The first electron miniband of a GaAs/AlGaAs superlattice with four layers in 20 nm

At zero in-plane momentum, an electron's envelope u(z) has H = −(d/dz) p (d/dz) + V, with p = (38.1/m) meV nm² for a relative mass m. These model layers repeat without end:

layer | material | d (nm) | V (meV) | m
1 | Al0.4Ga0.6As | 2.5 | 330 | 0.1
2 | GaAs | 8 | 0 | 0.067
3 | Al0.4Ga0.6As | 1.5 | 330 | 0.1
4 | GaAs | 8 | 0 | 0.067

Enclose miniband 1 for all Bloch vectors, in meV.

All bounds are rounded outwards (lower ones down, upper ones up). Widths, gaps and percentages come from the printed bounds.

A free (Neumann) cut lets u jump, so it can only lower the levels. A hard (Dirichlet) one forces u = 0, and can only raise them. Neither leaves any dependence on the Bloch vector. Cutting all four interfaces leaves boxes with levels V + p(jπ/d)², from j = 0 if free and j = 1 if hard. Here p ≈ 381, 569, 381, 569 and pπ²/d² ≈ 602, 87.7, 1671, 87.7. Rounded outwards, the free levels start 0, 0 and the hard ones 88, 88.

Cutting through the middles of layers 1 and 3 leaves two wells.

between layers | lowest free levels ≥ | lowest hard levels ≤
1 and 3 | 36.0, 149.6 | 53.3, 215.3
3 and 1 | 36.0, 149.6 | 53.3, 215.3

Sorted, these put miniband 1 in [36.0, 53.3] and miniband 2 above 36.0, which doesn't separate them.

Each level is certified by a count. A layer's solution with end values u and w gives ⟨H − E⟩ = a(u² + w²) − 2buw, where q = √(|E − V|/p), a = pq cot qd and b = pq/sin qd (hyperbolic if E < V). Adding these forms gives an exact Schur complement, a cyclic matrix in which neighbouring interfaces couple by −b (the last by +b if u is antiperiodic). So the levels below E number Σ ⌊qd/π⌋, over layers with E > V, plus that matrix's negative pivots (Wittrick–Williams).

By Floquet theory the bottom of miniband 1 is the first periodic level. At E = 36, with p and q unrounded in the later columns:

layer | E − V | q | qd | a | b
1 | −294 | 0.8784 | 2.196 | 343.07 | 75.39
2 | 36 | 0.2516 | 2.013 | −67.72 | 158.30
3 | −294 | 0.8784 | 1.318 | 386.38 | 193.07
4 | 36 | 0.2516 | 2.013 | −67.72 | 158.30

From the interface before layer 1, the diagonal is 275.35, 275.35, 318.66, 318.66 and the corner entry −158.30. These rounded entries have pivots 275, 255, 220, 0.54, of the same signs as the exact ones, so the count is 0 + 0 = 0 and the bottom is above 36.

The top of miniband 1 is the first antiperiodic level. At E = 40.2:

layer | E − V | q | qd | a | b
1 | −289.8 | 0.8721 | 2.180 | 340.88 | 76.07
2 | 40.2 | 0.2659 | 2.127 | −94.00 | 178.04
3 | −289.8 | 0.8721 | 1.308 | 384.67 | 193.80
4 | 40.2 | 0.2659 | 2.127 | −94.00 | 178.04

From the interface before layer 1, the diagonal is 246.88, 246.88, 290.67, 290.67 and the corner entry 178.04. These rounded entries have pivots 247, 223, 149, −2.6, of the same signs as the exact ones, so the count is 0 + 1 = 1 and the top is below 40.2.

Bisecting on the same count gives the levels for each choice of cut:

cut at | bottom ≥ | top ≤ | excess over the last row's width | time
every interface | 0 | 88 | 2041% | –
every barrier | 36.0 | 53.3 | 321% | 0.1 s
middle of layer 1 only | 36.01 | 40.12 | none to these digits | 42 ms on average
middle of layer 2 only | 35.22 | 43.44 | 100% | –
middle of layer 3 only | 36.0 | 47.2 | 173% | –
middle of layer 4 only | 35.22 | 43.44 | 100% | –
no cut | 36.01 | 40.12 | – | 30 ms

With no cut, the bottom is also at most 36.02 and the top at least 40.11, so the width lies in [4.09, 4.11]. Miniband 2 starts in [47.13, 47.14], so the gap above lies in [7.01, 7.03].